Rabi model: which of two sectors lies lower

A doublet (σz = ±1, σ₊ = σ₋† = |↑⟩⟨↓|) couples to an untruncated oscillator a. In units of a's quantum,
H = a†a + 1.5σz + 0.2(a + a†)(σ₊ + σ₋).
E₁ is the lowest energy among the states that H connects to |0,↓⟩ (no quanta), and E₂ the same for |0,↑⟩. Enclose E₂ − E₁.

Bounds are rounded outwards (lower ones down, upper ones up), and pivots are rounded down. Gaps come from the printed numbers.

First sector. aσ₊ annihilates |0,↓⟩, and a†σ₊ and a†σ₋ alternately generate |0,↓⟩, |1,↑⟩, |2,↓⟩, |3,↑⟩, |4,↓⟩, …. In this chain d(n) = ⟨n|H|n⟩ and β(n) = ⟨n−1|H|n⟩², counting sites from 0.
|2j,↓⟩: d(2j) = 2j − 1.5, β(2j) = 0.04(2j).
|2j+1,↑⟩: d(2j+1) = (2j+1) + 1.5 = 2j + 2.5, β(2j+1) = 0.04(2j+1).
Thus d = −1.5, 2.5, 0.5, 4.5, 2.5, 6.5, 4.5, 8.5, … and β = 0, 0.04, 0.08, 0.12, 0.16, 0.2, 0.24, 0.28, ….

Second sector. aσ₋ annihilates |0,↑⟩, and a†σ₋ and a†σ₊ alternately generate |0,↑⟩, |1,↓⟩, |2,↑⟩, |3,↓⟩, |4,↑⟩, ….
|2j,↑⟩: d(2j) = 2j + 1.5, β(2j) = 0.04(2j).
|2j+1,↓⟩: d(2j+1) = (2j+1) − 1.5 = 2j − 0.5, β(2j+1) = 0.04(2j+1).
Thus d = 1.5, −0.5, 3.5, 1.5, 5.5, 3.5, 7.5, 5.5, … and β = 0, 0.04, 0.08, 0.12, 0.16, 0.2, 0.24, 0.28, ….

In the first sector, ψ = (20, −1) has Σψ² = 401 and Σdψ² = −600 + 2.5 = −597.5, and the links subtract 2(20√0.04) ≥ 8, so ⟨H⟩ ≤ (−597.5 − 8)/401 ≤ −1.509. For any weight q > 0, a link can lower the energy by at most qψ(n)² + (β/q)ψ(n−1)², by a completed square. So H ≥ diag R, with R(n) = d(n) − q(n) − β(n+1)/q(n+1) and q(0) = 0. In the second sector, q(2j) = 0.64(2j) and q(2j+1) = 0.64(2j+1) give
R(2j) = 2j + 1.5 − 0.64(2j) − 0.0625 = 0.72j + 1.4375,
R(2j+1) = 2j − 0.5 − 0.64(2j+1) − 0.0625 = 0.72j − 1.2025.
Beyond site 3, R(n) ≥ R(5) = 0.2375 ≥ x = −0.541, so there the pivots of H − x, eliminated inwards by p(n) = d(n) − x − β(n+1)/p(n+1), are at least q(n). From q(4) = 2.56, rounding down:
p(3): 2.041 − 0.16/2.56 → 1.978
p(2): 4.041 − 0.12/1.978 → 3.98
p(1): 0.041 − 0.08/3.98 → 0.02
p(0): 2.041 − 0.04/0.02 → 0.041
All are positive, so E₂ ≥ −0.541 > −1.509 ≥ E₁.

Conversely, for E₂, ψ = (5, −50, 4, −1) has Σψ² = 2542 and Σdψ² = 37.5 − 1250 + 56 + 1.5 = −1155, and the links subtract 2(250√0.04 + 200√0.08 + 4√0.12) ≥ 215.9, so ⟨H⟩ ≤ (−1155 − 215.9)/2542 ≤ −0.539. For E₁, q(2j) = 0.8(2j) and q(2j+1) = 0.8(2j+1) give
R(2j) = 2j − 1.5 − 0.8(2j) − 0.05 = 0.4j − 1.55,
R(2j+1) = 2j + 2.5 − 0.8(2j+1) − 0.05 = 0.4j + 1.65.
Beyond site 3, R(n) ≥ R(4) = −0.75 ≥ x = −1.512, and from q(4) = 3.2:
p(3): 6.012 − 0.16/3.2 → 5.962
p(2): 2.012 − 0.12/5.962 → 1.991
p(1): 4.012 − 0.08/1.991 → 3.971
p(0): 0.012 − 0.04/3.971 → 0.001
Hence 0.968 ≤ E₂ − E₁ ≤ −0.539 + 1.512 = 0.973.

With more digits, and the two gaps' sum relative to the splitting of about 0.970:
last site kept | E₁ | E₂ | both gaps/splitting | decided | time
1 | [−1.51011, −1.50997] | [−0.582, −0.519] | 0.065 | yes | 5 ms
2 | [−1.5100775, −1.5100748] | [−0.53973, −0.53941] | 3.3e-4 | yes | 6 ms
3 | [−1.5100758873, −1.5100758787] | [−0.5397161, −0.5397067] | 9.7e-6 | yes | 9 ms
So 0.9703597 ≤ E₂ − E₁ ≤ 0.9703692 from the last row, against 1 without the coupling. The last row's upper states have ⟨a†a⟩ ≈ 0.00263 and ⟨σz⟩ ≈ −0.995, against ⟨a†a⟩ ≈ 0.996 and ⟨σz⟩ ≈ −0.971 (uncertified).

With the couplings scaled by λ:
λ | E₂ − E₁
0.25 | [0.998, 0.999]
0.5 | [0.992, 0.993]
0.75 | [0.983, 0.984]
1 | [0.970, 0.971]
1.25 | [0.954, 0.955]
1.5 | [0.934, 0.935]
2 | [0.885, 0.886]